Twelve spin-polarized electrons on Haldane's sphere at 2l = 15 with V₁ repulsion

N = 12 spin-polarized electrons share the 16 orbitals of one Landau level on a sphere, a finite shell with l = 15/2. That is the value 2l = (5/4) N of the conjugate Laughlin ν = 4/5 state. With n_m the number of pairs of angular momentum 2l − m (m odd), and Haldane's pseudopotentials V_m as coefficients,
H = n₁.
Bound the ground-state energy E.

After allowing for any numerical error, bounds are rounded outwards (lower ones down, upper ones up), and the certificate's constant down. Gaps come from the printed numbers.

The 8 numbers n_m ≥ 0 sum to 66. Spread evenly over the pair states they give 15.95000, the mean energy of all 1,820 states. The occupations 0111111001111110 of the L_z orbitals give E ≤ 14.72679. An unrestricted determinant (0.1 s) gives E ≤ 14.56552. The best vector in 86 occupation states (30 ms) gives E ≤ 14.50001. Gaps to the best upper bound are given as shares of the 1.44999 gained below that mean.

Minimizing ⟨H⟩ over mean n_m, under conditions that every state obeys, bounds E from below. The rank-k density multipole has the square G_k = 12 + 2 Σ R_k(m) n_m ≥ 0, where the 6j symbol in R_k(m) = 16(−1)^m{15/2 15/2 15−m; 15/2 15/2 k} makes it a polynomial in x = (15 − m)(16 − m)/127.5 − 1: R₁ = x, R₂ = (255 x² + 2 x − 85)/168. The four holes form h_m = n_m − (1/2) w_m ≥ 0 pairs in a channel of w_m states, so n₁ ≥ 29/2, n₃ ≥ 25/2, n₅ ≥ 21/2 and so on.
The G_k with k ≤ 2 leave the bound at the trivial 0.
With G₁, …, G₃ alone, the minimum 9.29824 has n₁ = 530/57, n₃ ≈ 29.43, n₉ ≈ 25.48 and n₁₁ ≈ 1.79, where R₃ ≈ −0.282, −0.334, 0.268, −0.221 and G₁ = G₂ = G₃ = 0. Dually, with rounded multipliers, every V_m ≥ 0.3620 + 0.9749 R₁ + 0.9973 R₂ + 0.4604 R₃, and Σ R_k n_m ≥ −6, so E ≥ 66·0.3620 − 6·2.4326 ≥ 9.29640.
With G₁, …, G₄ alone, the minimum 10.31914 has n₁ ≈ 10.319147, n₃ ≈ 26.13, n₇ ≈ 10.13, n₉ ≈ 16.12 and n₁₅ ≈ 3.30, where R₄ ≈ −0.470, 0.162, −0.156, −0.441, 1.000 and G₁ = G₂ = G₃ = G₄ = 0. Dually, again with rounded multipliers, every V_m ≥ 0.4390 + 1.0801 R₁ + 1.1283 R₂ + 0.6943 R₃ + 0.2070 R₄, so E ≥ 66·0.4390 − 6·3.1097 ≥ 10.31580.
With G₁, …, G₈ alone, the minimum 10.88550 has n₁ ≈ 10.8855, n₃ ≈ 22.69, n₅ ≈ 7.68, n₇ ≈ 4.38, n₉ ≈ 11.66 and n₁₁ ≈ 8.70, where R₈ ≈ −0.075, −0.372, 0.304, −0.324, 0.317, −0.156 and G₁ = G₂ = G₃ = G₇ = G₈ = 0.
With G₁, …, G₁₀ alone, the minimum 11.64050 has n₁ ≈ 11.6405, n₃ ≈ 19.89, n₅ ≈ 9.65, n₇ ≈ 7.79, n₉ ≈ 8.80, n₁₁ ≈ 4.62, n₁₃ ≈ 3.12 and n₁₅ ≈ 0.492, where R₁₀ ≈ −0.008, −0.157, −0.330, 0.304, −0.288, 0.338, −0.479, 1.000 and G₁ = G₂ = G₃ = G₇ = G₈ = G₉ = G₁₀ = 0.
Each row gives the bound, and the multipole that its minimum violates most, both from unrounded n_m.
conditions | E ≥ | gap | worst multipole | time
G_k, k ≤ 2 | 0.00000 | 1000% | G₃ = −49 | <1 ms
G_k, k ≤ 3 | 9.29824 | 359% | G₇ = −19 | <1 ms
G_k, k ≤ 4 | 10.31914 | 288% | G₇ = −19 | <1 ms
G_k, k ≤ 5 | 10.31914 | 288% | G₇ = −19 | <1 ms
G_k, k ≤ 6 | 10.31914 | 288% | G₇ = −19 | <1 ms
G_k, k ≤ 8 | 10.88550 | 249% | G₉ = −4.6 | 1 ms
G_k, k ≤ 10 | 11.64050 | 197% | all ≥ 0 | 2 ms
all G_k, holes | 14.50000 | 0.00069% | all ≥ 0 | 4 ms

A rounded certificate for the full linear program subtracts
h₁
from H, leaving the constant 14.5000000 and pair energies ≥ 0.0000000. So E ≥ 0 + 14.5000000 ≥ 14.50000.

In all, 14.50000 ≤ E ≤ 14.50001.

The mean n_m at each optimum, and the structure factor from all the unrounded n_m (uncertified):
m | x | spread evenly | linear program | best trial
1 | 0.65 | 15.95 | 14.50 | 14.50
3 | 0.22 | 13.75 | 15.37 | 14.29
5 | −0.14 | 11.55 | 10.50 | 11.54
7 | −0.44 | 9.35 | 8.50 | 9.72
9 | −0.67 | 7.15 | 6.50 | 7.52
11 | −0.84 | 4.95 | 7.63 | 5.07
13 | −0.95 | 2.75 | 2.50 | 2.77
15 | −1.00 | 0.55 | 0.50 | 0.58
G_k/12 for k = 1, …, 12, linear program: 0, 0.42, 0.06, 0.35, 0.69, 0.16, 0.42, 0.07, 0.13, 0.43, 0.11, 0.41.
Best trial: 0.04, 0.21, 0.34, 0.36, 0.41, 0.37, 0.27, 0.25, 0.24, 0.27, 0.26, 0.26.

With the same H and other fluxes:
2l | E ≥ | E ≤
13 | 17.85714 | 17.85715
14 | 16.19999 | 16.20001
15 | 14.50000 | 14.50001
16 | 12.76470 | 12.76471
The cusp E(14) + E(16) − 2E(15) lies between −0.03533 and −0.03528, so it is negative.